Ground-space overlaps and the gap of a 5-state chain with a matrix-product ground state

On an infinite chain with the states |0⟩, |1⟩, |2⟩, |3⟩, |4⟩, Ω has amplitudes ⋯A(s₁)A(s₂)⋯, where
A(0) = [[1,0,0], [0,1,0], [0,0,−1]]
A(1) = [[1,0,0], [0,1,0], [0,0,1]]
A(2) = [[0,0,1], [1,0,0], [0,1,0]]
A(3) = [[0,1,0], [0,0,0], [1,0,0]]
A(4) = [[0,0,0], [0,0,1], [2,0,0]]
In H = Σhᵢ, each h projects 2 adjacent sites on the kernel of their density matrix in Ω. Bound the bulk gap Δ.

All bounds are rounded outwards (lower ones down, upper ones up). Percentages come from the printed bounds.

The entries of A(s₁)A(s₂) give the 2-site states that occur in Ω:
(1,1): |00⟩ + |01⟩ + |10⟩ + |11⟩ + |23⟩ + 2|24⟩ + |32⟩
(1,2): |03⟩ + |13⟩ + |22⟩ + |30⟩ + |31⟩
(1,3): |02⟩ + |12⟩ − |20⟩ + |21⟩ + |34⟩
(2,1): |02⟩ + |12⟩ + |20⟩ + |21⟩ + |43⟩ + 2|44⟩
(2,2): |00⟩ + |01⟩ + |10⟩ + |11⟩ + |23⟩ + |42⟩
(2,3): |04⟩ + |14⟩ + |22⟩ − |40⟩ + |41⟩
(3,1): −|03⟩ − 2|04⟩ + |13⟩ + 2|14⟩ + |22⟩ + |30⟩ + |31⟩ + 2|40⟩ + 2|41⟩
(3,2): −|02⟩ + |12⟩ + |20⟩ + |21⟩ + |33⟩ + 2|43⟩
(3,3): |00⟩ − |01⟩ − |10⟩ + |11⟩ + |24⟩ + |32⟩ + 2|42⟩
They span 9 of 25 dimensions. Products of length 2 span all 3×3 matrices and 3 sites have exactly 9 zero-energy states. So on any longer stretch those differ only by their end indices, and Ω is the infinite chain's only one.

Lower bounds. Let εₘ be the least nonzero level of m consecutive terms with open ends. Terms more than 1 apart commute, so their products are ≥ 0, and ‖h‖ ≤ 1. Squaring the block and adding its translates, as Knabe did, then gives Δ ≥ (mεₘ − 1)/(m − 1), which no length below makes positive. A semidefinite program also finds a γ for which H² − γH splits into positive m-term pieces and positive distant products, so Δ ≥ γ.
m | largest matrix | εₘ ≥ | unknowns in the program | γ | seconds
2 | 42 | 0.0814 | 51 | fails (≈ −0.36) | 0.04
3 | 209 | 0.1148 | 2301 | 0.0530 | 5

The transfer map E(X) = ΣA(s)XA(s)ᵀ is [[2,1,1], [1,2,1], [5,1,2]] on X₁₁,X₂₂,X₃₃ and [[2,0,1], [1,0,2], [1,1,0]] on X₁₂,X₂₃,X₃₁ (likewise transposed). From x(x − 1)(x − 5)(x³ − 2x² − 3x + 3)² = 0 its top eigenvalue is λ = 5, with left eigenvector L = diag(2, 1, 1) and right R = diag(1, 1, 2). The next in modulus is 2.70, so the correlation length is 1.62.

Inner products of n-site ground states are entries of Eⁿ, here block by block:
E²: [[10,5,5], [9,6,5], [21,9,10]]; [[5,1,2], [4,2,1], [3,0,3]]
E³: [[50,25,25], [49,26,25], [101,49,50]]; [[13,2,7], [11,1,8], [9,3,3]]
They fix δ = ‖G_XY G_YZ − G_XYZ‖, where G projects on the zero-energy states of adjacent stretches X, Y, Z. Following Fannes, Nachtergaele and Werner, cover the chain by blocks XY of m terms, s = |X| = |Z| sites apart. Each is at least εₘ(1 − G), and those projectors add up to an operator with gap at least 1 − 2δ. Averaging over the s placements gives Δ ≥ (s/m)εₘ(1 − 2δ):
2+1+2 sites: δ ≤ 0.663, no bound
2+2+2 sites: δ ≤ 0.327, Δ ≥ (2/3)·0.1148·0.346 ≥ 0.0264
Nachtergaele's martingale method instead sorts an excitation by the leftmost site Z at which it leaves the ground space. If YZ has n sites and m terms, X is infinite and δ√n < 1, then Δ ≥ εₘ(1 − δ√n)²/m:
∞+2+1 sites: δ ≤ 0.321, δ√3 ≤ 0.556, Δ ≥ 0.0814·0.444²/2 ≥ 0.00802
∞+3+1 sites: δ ≤ 0.176, δ√4 ≤ 0.352, Δ ≥ 0.1148·0.648²/3 ≥ 0.0160

One site has density matrix [[5,1,0,0,0], [1,5,0,0,0], [0,0,6,0,0], [0,0,0,3,2], [0,0,0,2,6]]/25. A single mode Σₓe^(ikx)(Oₓ − ⟨O⟩)Ω is orthogonal to Ω, so Δ is at most its energy f/S, where f and S are the Fourier sums over all x of ⟨O₀†HOₓ⟩ and of the connected Cₓ = ⟨O₀†Oₓ⟩. The 9 best distinct bounds from the |s⟩⟨t| (all of these have ⟨O⟩ = 0), with k the best multiple of π/2 or π/3 for each O:
O | C₀, C₁, C₂ | f | k | S | Δ ≤
|0⟩⟨3| | 3/25, 1/125, 1/125 | 0.14177 − 0.0041576 cos k | 0 | 37/225 | 0.837
|1⟩⟨2| | 6/25, 6/125, 13/625 | 0.322 + 0.0395 cos k | 0 | 32/75 | 0.848
|1⟩⟨3| | 3/25, 3/125, 7/625 | 0.15667 + 0.013180 cos k | 0 | 49/225 | 0.780
|2⟩⟨1| | 1/5, 6/125, 13/625 | 0.2258 + 0.05221 cos k | 0 | 29/75 | 0.719
|2⟩⟨3| | 3/25, 2/125, 1/125 | 0.1312 + 0.007778 cos k | 0 | 19/105 | 0.769
|2⟩⟨4| | 6/25, 4/125, 12/625 | 0.2986 + 0.01189 cos k | 0 | 202/525 | 0.807
|4⟩⟨0| | 1/5, −6/125, 8/625 | 0.194 − 0.0473 cos k | π | 0.334 | 0.723
|4⟩⟨1| | 1/5, 6/125, 8/625 | 0.1937 + 0.05891 cos k | 0 | 181/525 | 0.733
|4⟩⟨2| | 6/25, 4/125, 12/625 | 0.2376 − 0.01654 cos k | 0 | 202/525 | 0.575
Optimizing a plane wave of one tensor that replaces the A's on 1, 2, 3 sites (36, 180, 900 parameters, 6 s) gives Δ ≤ 0.105, 0.0943, 0.0926 at k = 0.

So 0.0530 ≤ Δ ≤ 0.0926, a width of 43% of the upper bound. Overlapping blocks reach 29% of the upper bound, and the martingale method 17%.